Bounds on the lowest ²Σu⁺ and ⁴Πg levels of B₂⁷⁺ at R = 0.2 bohr

Three electrons move in the continuum around fixed nuclei: B(1) and B(2) are a distance R apart, where R = 0.2. In atomic units Ĥ = h₁ + h₂ + h₃ + 1/r₁₂ + 1/r₁₃ + 1/r₂₃, with h = −∇²/2 − 5/r_B(1) − 5/r_B(2). Energies omit the nuclear repulsion, 25/0.2 = 125. The point group is D∞h, of whose rotations about the z axis only multiples of 45° are used to sort the states. In each of the sectors ²Σu⁺ (transforming like z) and ⁴Πg (transforming like xz), the levels are E₀ ≤ E₁ ≤ …, with each multiplet counted once. Enclose E₀.

Bounds are rounded outwards (lower ones and ρ down, upper ones up). Percentage gaps come from the printed numbers.

The simplest bound unites the centres. With the hydrogen-like g_A = −∇²/2 − 10/r_A, h = (1/2)g_B(1) + (1/2)g_B(2), so dropping the repulsion and filling each g's shells gives at least −112.5 for doublets (1s² 2s) and −75 for quartets (1s 2s 2p). The states of h below −2.6 are counted by the eigenvalues above 1 of its Birman–Schwinger kernel. Expanding that in 1300 Sturmians, with a bound on the rest, shows that eigenvalue number 31 is at most 0.901, so there are only 30: 6×σg + 4×σu + 4×πu + 2×πg + 2×δg + δu + φu. Gaussian orbitals |i⟩ approximate those, and 2×σu + 2×πu + 3×σg + δg + πg more allow for correlation. Bounds on their residuals prove h ≥ Σ eᵢ|i⟩⟨i| − 2.6(1 − P), where P projects on all 43. These are the main ones used below, with their radius about the centre of charge and their e:

orbital | √⟨r²⟩ | e
1σg | 0.234 | −36.296
1σu | 0.483 | −14.121
1πu | 0.581 | −11.853
2σg | 0.763 | −10.574
2σu | 1.2 | −5.983
1πg | 1.1 | −5.589
1δg | 1.1 | −5.489
2πu | 1.4 | −5.365
3σu | 2.3 | −3.298
4σu | 1.9 | −3.136
3πu | 1.9 | −3.133

Without repulsion a configuration has its bare energy, the sum of its e. Bazley's projection restores part of the repulsion: by Cauchy–Schwarz, 1/r₁₂ is at least the operator that is (Q r₁₂ Q)⁻¹ on a set Q of orbital pairs and 0 elsewhere. One use of it is to split Ĥ into pairs, as half the sum of hᵢ + hⱼ + 2/rᵢⱼ. Each term is then above −46.148 (³Σu⁺) as a triplet and −64.569 (¹Σg⁺) as a singlet. That gives (3/4)(−46.148 − 64.569) ≥ −83.038 for doublets, which have on average 3/2 pairs of each kind, and (3/2)(−46.148) ≥ −69.222 for quartets, whose three pairs are all triplets. With the three projected repulsions kept together, a state with an electron outside P is only known to lie above the other two electrons' bound plus that electron's −2.6. That is a ceiling on the bounds, at −68.507 − 2.6 = −71.107 for doublets and −48.234 − 2.6 = −50.834 for quartets. With all pairs in Q, the sectors with the lowest bounds are:

sector | lowest configuration | bare | configurations | E₀ ≥
²Σu⁺ | (1σg)² 1σu | −36.296 − 36.296 − 14.121 = −86.713 | 1454 | −78.100
²Πu | (1σg)² 1πu | −36.296 − 36.296 − 11.853 = −84.445 | 2267 | −76.510
²Σg⁺ | (1σg)² 2σg | −36.296 − 36.296 − 10.574 = −83.166 | 1536 | −76.030
²Πg | (1σg)² 1πg | −36.296 − 36.296 − 5.589 = −78.181 | 2115 | −72.116
²Δg | (1σg)² 1δg | −36.296 − 36.296 − 5.489 = −78.081 | 1712 | −72.063
⁴Πg | 1σg 1σu 1πu | −36.296 − 14.121 − 11.853 = −62.270 | 1020 | −56.645
⁴Σu⁺ | 1σg 1σu 2σg | −36.296 − 14.121 − 10.574 = −60.991 | 638 | −56.081
⁴Σg⁻ | 1σg (1πu)² | −36.296 − 11.853 − 11.853 = −60.002 | 534 | −54.777
⁴Πu | 1σg 1πu 2σg | −36.296 − 11.853 − 10.574 = −58.723 | 1050 | −54.203
⁴Σg⁺ | 1σg 1σu 2σu | −36.296 − 14.121 − 5.983 = −56.400 | 627 | −52.370

The next bare energies in ²Σu⁺ are (1σg)² 2σu at −78.575, (1σg)² 3σu at −75.890 and (1σg)² 4σu at −75.728. The next bare energies in ⁴Πg are 1σg 1σu 2πu at −55.782, 1σg 1πu 2σu at −54.132 and 1σg 1σu 3πu at −53.550. With Q limited to pairs of the lowest orbitals (9.9 s in all), the ceiling and the first two levels' bounds are:

orbitals | ²Σu⁺ ceiling | E₀ ≥ | E₁ ≥ | ⁴Πg ceiling | E₀ ≥ | E₁ ≥
2 | −71.814 | −79.373 | −75.198 | −51.124 | −60.378 | −54.134
4 | −71.795 | −79.353 | −75.179 | −51.124 | −57.284 | −53.890
5 | −71.705 | −79.228 | −75.089 | −51.096 | −57.240 | −53.862
7 | −71.695 | −79.107 | −73.283 | −51.041 | −57.176 | −53.807
13 | −71.688 | −79.092 | −73.273 | −51.039 | −57.090 | −52.243
18 | −71.661 | −79.025 | −73.191 | −51.017 | −57.059 | −52.215
30 | −71.648 | −79.010 | −73.178 | −51.014 | −57.035 | −52.173
36 | −71.533 | −78.762 | −72.971 | −50.942 | −56.876 | −52.032
43 | −71.107 | −78.100 | −72.481 | −50.834 | −56.645 | −51.884

For a normalized ψ of K symmetrized correlated Gaussians, λ = ⟨Ĥ⟩ is an upper bound and r = (Ĥ − λ)ψ is the residual. If λ < ρ ≤ E₁, then (Ĥ − E₀)(Ĥ − ρ) ≥ 0, which gives Temple's E₀ ≥ λ − ‖r‖²/(ρ − λ). Even with half its kinetic energy, h is certified to stay above −56. So with T the electrons' kinetic energy and any s > 0, Ĥ + c ≥ (T + s)/2 for c = 168 + s/2. Dividing the product by Ĥ + c discounts the residual's short wavelengths, and gives the weighted bound E₀ ≥ λ − μ(ρ + c)/(ρ − λ) for a certified μ ≥ 2⟨r|(T + s)⁻¹|r⟩. Both norms are rounded up far enough to cover the rounding of λ.

²Σu⁺ has ρ = −72.49, s = 50 and c = 193:

K | λ | ‖r‖² | μ | Temple's bound | weighted bound | seconds
4 | −76.852 | 796 | 1.58 | −259.4 | −120.504 | 0.1
8 | −77.443 | 497 | 0.559 | −177.8 | −91.044 | 0.3
16 | −77.642 | 354 | 0.216 | −146.4 | −82.695 | 0.7
32 | −77.724 | 156 | 0.0491 | −107.6 | −78.855 | 2.2
64 | −77.742 | 98.4 | 0.0105 | −96.5 | −77.983 | 7.7
128 | −77.7463 | 41.4 | 0.00197 | −85.63 | −77.7915 | 27
256 | −77.74695 | 18.3 | 0.000388 | −81.23 | −77.75585 | 120

In the last row ρ − λ = 5.25695, so the weighted bound subtracts 0.000388·120.51/5.25695 ≤ 0.00890.

⁴Πg has ρ = −51.89, s = 50 and c = 193 (its Gaussians also reach ⁴Φg, which Bazley's bound puts above −50.834):

K | λ | ‖r‖² | μ | Temple's bound | weighted bound | seconds
2 | −54.397 | 584 | 2.85 | −287.4 | −214.814 | 0.09
4 | −55.770 | 470 | 1.14 | −177.0 | −97.231 | 0.2
8 | −56.275 | 300 | 0.436 | −124.7 | −70.306 | 0.6
16 | −56.504 | 205 | 0.150 | −101.0 | −61.092 | 1.9
32 | −56.562 | 109 | 0.0346 | −79.9 | −57.608 | 5.1
64 | −56.575 | 69.3 | 0.00815 | −71.4 | −56.821 | 23
128 | −56.5783 | 29.5 | 0.00179 | −62.88 | −56.6322 | 77

In the last row ρ − λ = 4.6883, so the weighted bound subtracts 0.00179·141.11/4.6883 ≤ 0.0539.

Here are the lower bounds together. In brackets is each one's gap to the best upper bound, relative to the ionization energy (the ion's ground energy, from a separate trial function, less this level's upper bound: −68.256 + 77.746 = 9.490 for ²Σu⁺) and the mean electron repulsion (5.426 for ⁴Πg).

method | ²Σu⁺ | ⁴Πg
united centres | −112.5 (366%) | −75 (340%)
bare | −86.713 (94%) | −62.270 (105%)
pairs | −83.038 (56%) | −69.222 (233%)
Bazley, 43 orbitals | −78.100 (3.7%) | −56.645 (1.2%)
Temple | −81.23 (37%) | −62.88 (116%)
weighted | −77.75585 (0.094%) | −56.6322 (0.99%)
E₀ ∈ | [−77.75585, −77.74695] | [−56.6322, −56.5783]

⁴Πg − ²Σu⁺ is in [21.11475, 21.17755], and the first row whose bound on ⁴Πg proves that order is "united centres". Adding 125 for the centres puts ²Σu⁺ above 47.244, at least 81.716 above separated ground-state B³⁺ + B⁴⁺ (at most −(5 − 5/16)² − 25/2 ≤ −34.472, by a screened 1s² trial function). The lowest doublet is ²Σu⁺, as the same methods give ²Πu ≥ −76.510, ²Σg⁺ ≥ −76.030, ²Πg ≥ −72.116 and at least −72.063 in every other sector. The lowest quartet is ⁴Πg, as the same methods give ⁴Σu⁺ ≥ −56.081, ⁴Σg⁻ ≥ −54.777, ⁴Πu ≥ −54.203 and at least −52.370 in every other sector. The last trial functions have these means, which are not bounds (Σ runs over the electrons or their pairs, and equivalent centres are averaged):

state | kinetic energy | r₁₂ | Σ1/rᵢⱼ | Σ1/r_B(1)
²Σu⁺ | 57.838 | 0.494 | 8.512 | 14.410
⁴Πg | 46.729 | 0.675 | 5.426 | 10.873